A trapped atom with Weyl spin–orbit coupling

A spin-½ particle in three continuum dimensions has H = ½p² + ½r² + 0.75σ·p − 0.2σ·L, with Pauli matrices σ and ħ = m = 1. Enclose E, the lowest level of total angular momentum J = 5/2.

Bounds, including intermediate ones, are rounded outwards (lower ones down, upper ones up). Relative gaps and percentages come from the printed numbers.

The oscillator states (n, ℓ) in this sector have ℓ = 2 or 3, and energy 2n + ℓ + 3/2. On them σ·L = 2 and −4. The term in σ·p joins (n, 2) to (n, 3), with the squared element 0.5625(n + 7/2), and (n, 3) to (n + 1, 2), with 0.5625(n + 1). The sector is a chain with energies aᵢ and bonds bᵢ from i to i + 1:
i | n, ℓ | aᵢ | bᵢ²
0 | 0, 2 | 3.1 | 63/32
1 | 0, 3 | 5.3 | 0.5625
2 | 1, 2 | 5.1 | 81/32
3 | 1, 3 | 7.3 | 1.125
4 | 2, 2 | 7.1 | 99/32
5 | 2, 3 | 9.3 | 1.6875
6 | 3, 2 | 9.1 | 3.65625
7 | 3, 3 | 11.3 | 2.25

Cutting the chain gives upper bounds. For lower bounds, Cauchy–Schwarz trades each bond b of the tail for shifts −w and −b²/w of its two sites. If the tail then stays above ε, there are at most as many levels below ε as negative pivots dᵢ = aᵢ − ε − bᵢ²/dᵢ₊₁.

Keep 3 sites, with w alternating between 0.55 and 0.29 from b₂ on. Site 3 becomes 7.3 − 0.29 − (81/32)/0.55 ≥ 2.407, and site 4 becomes 7.1 − 0.55 − 1.125/0.29 ≥ 2.670. Every two sites these rise by 0.98 and 0.060. At ε = 2.364:
  d₂ = 2.736 − 0.55 ≈ 2.186
  d₁ = 2.936 − 0.5625/2.186 ≈ 2.6787
  d₀ = 0.736 − (63/32)/2.6787 ≈ 0.0010
With no negative pivots, E ≥ 2.364. The plain cut at ε = 2.376 has
  d₂ = 2.724
  d₁ = 2.924 − 0.5625/2.724 ≈ 2.7175
  d₀ = 0.724 − (63/32)/2.7175 ≈ −0.00047
With one negative pivot, E ≤ 2.376.

Keep 6 sites, with w alternating between 0.29 and 0.43 from b₅ on. Site 6 becomes 9.1 − 0.43 − 1.6875/0.29 ≥ 2.8510344, and site 7 becomes 11.3 − 0.29 − 3.65625/0.43 ≥ 2.5070930. Every two sites these rise by 0.060 and 0.69. At ε = 2.3649891:
  d₅ = 6.9350109 − 0.29 ≈ 6.6450109
  d₄ = 4.7350109 − (99/32)/6.6450109 ≈ 4.26943604
  d₃ = 4.9350109 − 1.125/4.26943604 ≈ 4.671510056
  d₂ = 2.7350109 − (81/32)/4.671510056 ≈ 2.1931625534
  d₁ = 2.9350109 − 0.5625/2.1931625534 ≈ 2.6785319632
  d₀ = 0.7350109 − (63/32)/2.6785319632 ≈ 0.000000071
With no negative pivots, E ≥ 2.3649891. The plain cut at ε = 2.3649926 has
  d₅ = 6.9350074
  d₄ = 4.7350074 − (99/32)/6.9350074 ≈ 4.2889012
  d₃ = 4.9350074 − 1.125/4.2889012 ≈ 4.67270245
  d₂ = 2.7350074 − (81/32)/4.67270245 ≈ 2.193297324
  d₁ = 2.9350074 − 0.5625/2.193297324 ≈ 2.678544223
  d₀ = 0.7350074 − (63/32)/2.678544223 ≈ −0.000000065
With one negative pivot, E ≤ 2.3649926.

In exact arithmetic, with gaps relative to the oscillator energy 1:
sites | first w | lower | upper | relative gap | seconds
1 | 0.75 | 2.34 | 3.11 | 0.77 | 0.03
2 | 0.29 | 2.357 | 2.418 | 0.061 | 0.04
3 | 0.55 | 2.364 | 2.376 | 0.012 | 0.04
4 | 0.29 | 2.36491 | 2.36569 | 7.8e-4 | 0.03
5 | 0.47 | 2.364988 | 2.365063 | 7.5e-5 | 0.04
6 | 0.29 | 2.3649891 | 2.3649926 | 3.5e-6 | 0.04
8 | 0.29 | 2.3649894310 | 2.3649894381 | 7.1e-9 | 0.04

The eigenstate's weights on sites 0 to 5 are about 0.7631, 0.2094, 0.0245, 0.0028, 1.8e-4 and 1.2e-5 (uncertified). Second-order perturbation theory from site 0 gives 3.1 − (63/32)/2.2 ≈ 2.205, which is below the best lower bound by 16% of 1.

The lowest level at four values of J:
J | without σ·p | lower | upper
1/2 | 1.5 | 0.98787 | 0.98788
3/2 | 2.3 | 1.65633 | 1.65634
5/2 | 3.1 | 2.36498 | 2.36499
7/2 | 3.9 | 3.09605 | 3.09606
Of these, J = 1/2 is the lowest.